Saturation field of competing exchange on a six-coordinated hexagonal net, J = (0.8, −1, 1)

Spins 1/2 sit on an infinite six-coordinated hexagonal net. Its 3D cell has six sites (A1 to A6), and A1(1,1,0) is A1 shifted by (1,1,0) cells. Each cell's 18 bonds form three symmetry classes:
class 1, J₁ = 0.8: A1–A1(1,1,0), A2–A2(1,0,0), A3–A3(0,1,0), A4–A4(1,1,0), A5–A5(0,1,0), A6–A6(1,0,0) (making chains)
class 2, J₂ = −1: A1–A5, A1–A6(0,2,1), A2–A4(0,2,0), A2–A5(−2,0,0), A3–A4, A3–A6(−2,0,0) (making chains)
class 3, J₃ = 1: A1–A2, A1–A3(0,0,1), A2–A3, A4–A5, A4–A6, A5–A6(0,0,1) (making chains)
H = Σ J Sᵢ·Sⱼ − h Σ Sᶻᵢ counts each bond once, with ħ = 1. Bound h*, the least h at which the fully polarized state is a ground state.

Bounds are rounded outwards (lower ones down, upper ones up), and a tiny safety margin can shift even round values. Gaps and percentages come from the printed bounds.

Let p₁, p₂, p₃ average the singlet projector Π = 1/4 − S·S by class, and n average ν = 1/2 − Sᶻ. A cell's energy exceeds the polarized state's by −4.8 p₁ + 6p₂ − 6p₃ + 6hn. Since 0 ≤ Πᵢⱼ ≤ νᵢ + νⱼ, and the antiferromagnetic couplings sum to 3.6 at A1, h* ≤ 3.6.

Give a magnon, or one flipped spin, the amplitudes u = −1, 0, 1, 1, −1, 0 on A1, A2, A3, A4, A5, A6, changing sign with each step along the second axis. A bond's Π is then (Δu)²/2, and by class Σ(Δu)² is 4 × 2² = 16, 4 × 1² = 4 and 4 × 1² + 2 × 2² = 12. So h* ≥ (0.8 × 16 − 4 + 12)/(2 × 4) = 13/5 = 2.6.

Each of these optimized states lies below the polarized one for h under its entry, by interval arithmetic.
state | h* ≥
one magnon, with Bloch phases (120°, 120°, 0°) per cell | 2.699
18 unentangled spins, repeated by (1,2,0) (1,−1,0) (0,0,1), with n = 0.07 | 2.523
two 12-site clusters, repeated by (2,0,0) (0,2,0) (0,0,1), with n = 0.06 | 2.473
two 12-site clusters joined by one 4-site, six 3-site and one 2-site gate, repeated by (2,0,0) (0,2,0) (0,0,1), with n = 0.07 | 2.476
A search for compact bound states of two, three or four magnons found none that beats one magnon.

Spread the coefficients of −4.8 p₁ + 6p₂ − 6p₃ + 6hn over a cluster to make an operator W, perhaps with added terms whose weights cancel over equivalent places. If W ≥ 0, then summing its symmetry copies shows that no state lies below the polarized one, so h* ≤ h. Here are five of 46 clusters tried with tuned weights, each the best trade-off of bound and simplicity in its size range, except V, picked as a weaker contrast:
I, a pentagon with one of its 20 neighbours: A1, A2, A2(1,0,0), A2(2,0,0), A5, A5(0,1,0)
II, a pentagon with three of its 20 neighbours: A1, A2, A3, A4, A5, A2(1,0,0), A2(2,0,0), A5(0,1,0)
III, a pentagon with five of its 20 neighbours: A1, A2, A3, A4, A5, A2(1,0,0), A2(2,0,0), A5(0,1,0), A4(1,1,0), A4(−1,−1,0)
IV, A1 with its six neighbours and five further sites: A1, A6(0,2,1), A5, A1(−1,−1,0), A1(1,1,0), A3(0,0,1), A2, A5(0,1,0), A5(0,2,0), A4(0,2,0), A2(1,0,0), A2(2,0,0)
V, a hexagon with six of its 24 neighbours: A1, A5, A5(0,1,0), A1(0,1,0), A3(0,1,1), A3(0,0,1), A6(0,1,1), A4(0,1,1), A6(0,2,1), A5(0,2,0), A1(−1,0,0), A1(−1,−1,0)
The table has the best h at which a search by Newton's method certified each, to 0.001, with the number of free weights in brackets.
cluster | sites | equal weights | tuned weights | added pair terms | added three-site terms | gap relative to 2.699 | seconds
I | 6 | 6.051 | 3.127 (8) | 3.127 (16) | 3.127 (20) | 16% | 0.8
II | 8 | 4.930 | 3.071 (13) | 2.939 (31) | 2.932 (47) | 8.6% | 2
III | 10 | 5.425 | 3.071 (17) | 2.933 (49) | 2.923 (97) | 8.3% | 24
IV | 12 | 4.998 | 2.993 (22) | 2.862 (78) | not run | 6.0% | 28
V | 12 | 4.136 | 3.071 (22) | not run | not run | 14% | 8

At h = 3.13, number the sites of I from 1 to 6 and share out these weights evenly:
Π, class 1, total −4.8: −2.4 over 2–3; −2.4 over 3–4; 0 over 5–6
Π, class 2, total 6: 3 over 1–5; 3 over 4–5
Π, class 3, total −6: −6 over 1–2
ν, total 18.78: 5.6 over 1; 7.905 over 2; 4.063 over 3; 1.757 over 4; −0.549 over 5; 0.004 over 6
With 1 to 6 flipped spins, W's lowest levels are 0.0036, 0.0076, 0.042, 0.11, 5.1, 19. Interval Cholesky factorization proves W ≥ 0.0036 outside the polarized state, where it vanishes, so h* ≤ 3.13. The table's 3.127 comes from a separate certificate at that h, with the weights tuned to seven decimals.

The best upper bound is the table's entry for IV with added pair terms, whose certificate isn't printed. So 2.699 ≤ h* ≤ 2.862. Cluster IV closes 82% of the distance from 3.6 to 2.699. No state tried beats the single magnon's 2.699, but the bounds leave room for one.